A particle in a wavy disc with the harmonics 2, 3 and 5

A hard wall follows (ρ cos t, ρ sin t), with ρ = 1 + 0.15 cos 2t + 0.05 cos 3t − 0.05 cos 5t. Bound the lowest eigenvalue λ of the continuum −∇² inside.

Bounds, including those on the sums u and v, are rounded outwards (lower ones down, upper ones up). Percentages come from the printed bounds.

The area is 1.01375π, so Faber–Krahn gives λ ≥ 5.704. In polar coordinates, these two sums solve −∇²ψ = k²ψ exactly, for k = 2.42 and 2.52:

u = J₀(2.42r) − 0.02 J₁(2.42r) cos θ + 0.44 J₂(2.42r) cos 2θ + 0.43 J₃(2.42r) cos 3θ − 0.27 J₄(2.42r) cos 4θ − 4.8 J₅(2.42r) cos 5θ + 1.1 J₆(2.42r) cos 6θ + 32 J₇(2.42r) cos 7θ
v = J₀(2.52r) − 0.07 J₁(2.52r) cos θ + 0.51 J₂(2.52r) cos 2θ + 0.45 J₃(2.52r) cos 3θ − 0.38 J₄(2.52r) cos 4θ − 4.1 J₅(2.52r) cos 5θ + 1.6 J₆(2.52r) cos 6θ + 24 J₇(2.52r) cos 7θ

Along the part of the wall that symmetry doesn't repeat, with each term rounded to three decimals and left out if that gives zero:

t | r | u on the wall | v on the wall
0° | 1.150 | −0.178 − 0.008 + 0.210 + 0.116 − 0.028 − 0.150 + 0.008 + 0.050 = 0.020 | −0.224 − 0.026 + 0.246 + 0.131 − 0.045 − 0.152 + 0.015 + 0.049 = −0.006
15° | 1.152 | −0.180 − 0.008 + 0.182 + 0.082 − 0.014 − 0.039 − 0.013 = 0.010 | −0.226 − 0.025 + 0.213 + 0.093 − 0.023 − 0.040 − 0.013 = −0.021
30° | 1.118 | −0.145 − 0.008 + 0.103 + 0.013 + 0.115 − 0.007 − 0.036 = 0.035 | −0.192 − 0.024 + 0.122 + 0.021 + 0.117 − 0.013 − 0.035 = −0.004
45° | 1.000 | −0.008 − 0.007 − 0.061 + 0.018 + 0.057 + 0.014 = 0.013 | −0.058 − 0.024 − 0.070 + 0.029 + 0.059 + 0.014 = −0.050
60° | 0.850 | 0.191 − 0.006 − 0.080 − 0.059 + 0.005 − 0.019 + 0.002 + 0.003 = 0.037 | 0.143 − 0.020 − 0.098 − 0.069 + 0.008 − 0.020 + 0.003 + 0.003 = −0.050
75° | 0.786 | 0.280 − 0.003 − 0.126 − 0.035 − 0.004 − 0.026 − 0.004 = 0.082 | 0.234 − 0.010 − 0.154 − 0.040 − 0.006 − 0.027 − 0.004 = −0.007
90° | 0.850 | 0.191 − 0.161 − 0.010 − 0.002 = 0.018 | 0.143 − 0.196 − 0.016 − 0.003 = −0.072
105° | 0.954 | 0.051 + 0.003 − 0.158 + 0.055 − 0.008 + 0.063 + 0.014 = 0.020 | 0.001 + 0.009 − 0.191 + 0.063 − 0.012 + 0.065 + 0.014 = −0.051
120° | 1.000 | −0.008 + 0.005 − 0.096 + 0.087 + 0.009 + 0.040 + 0.004 − 0.010 = 0.031 | −0.058 + 0.017 − 0.114 + 0.099 + 0.014 + 0.041 + 0.007 − 0.010 = −0.004
135° | 1.000 | −0.008 + 0.007 + 0.061 + 0.018 − 0.057 − 0.014 = 0.007 | −0.058 + 0.024 + 0.070 + 0.029 − 0.059 − 0.014 = −0.008
150° | 1.032 | −0.047 + 0.009 + 0.098 + 0.010 − 0.081 − 0.005 + 0.021 = 0.005 | −0.097 + 0.029 + 0.117 + 0.016 − 0.082 − 0.008 + 0.021 = −0.004
165° | 1.107 | −0.134 + 0.009 + 0.178 − 0.076 − 0.013 + 0.033 + 0.010 = 0.007 | −0.181 + 0.028 + 0.211 − 0.086 − 0.020 + 0.034 + 0.010 = −0.004
180° | 1.150 | −0.178 + 0.008 + 0.210 − 0.116 − 0.028 + 0.150 + 0.008 − 0.050 = 0.004 | −0.224 + 0.026 + 0.246 − 0.131 − 0.045 + 0.152 + 0.015 − 0.049 = −0.010

A fine grid with a bound on the second derivative proves u ≥ 0.0038 and v ≤ −0.0031 on the whole wall. As v(0) = 1, a nodal domain of v lies inside, so λ ≤ 2.52² = 6.3504. If u were negative somewhere inside, that nodal domain would have the level 2.42², and so by Faber–Krahn an area of at least 0.9874π. For r ≤ 0.2, |Jₘ(x)| ≤ (x/2)ᵐ/m! gives u ≥ J₀(0.484) − 0.019 > 0. The remaining area 0.97375π is too small. So u is positive, and by Barta λ ≥ 2.42² = 5.8564. Linear programs for the coefficients, which must leave a margin for the gaps in the grid, give:

highest order | lower | upper | gap/upper | time
0 | 4.35 | 9.36 | 54% | 0.2 s
1 | 4.36 | 8.21 | 47% | 0.4 s
2 | 5.18 | 7.06 | 27% | 0.4 s
4 | 5.28 | 6.90 | 23% | 0.5 s
7 | 5.90 | 6.31 | 6.5% | 0.8 s
11 | 5.98 | 6.23 | 4.0% | 1.1 s
17 | 6.062 | 6.146 | 1.4% | 1.7 s

The best lower bound, 6.062, beats Faber–Krahn by 6.3%.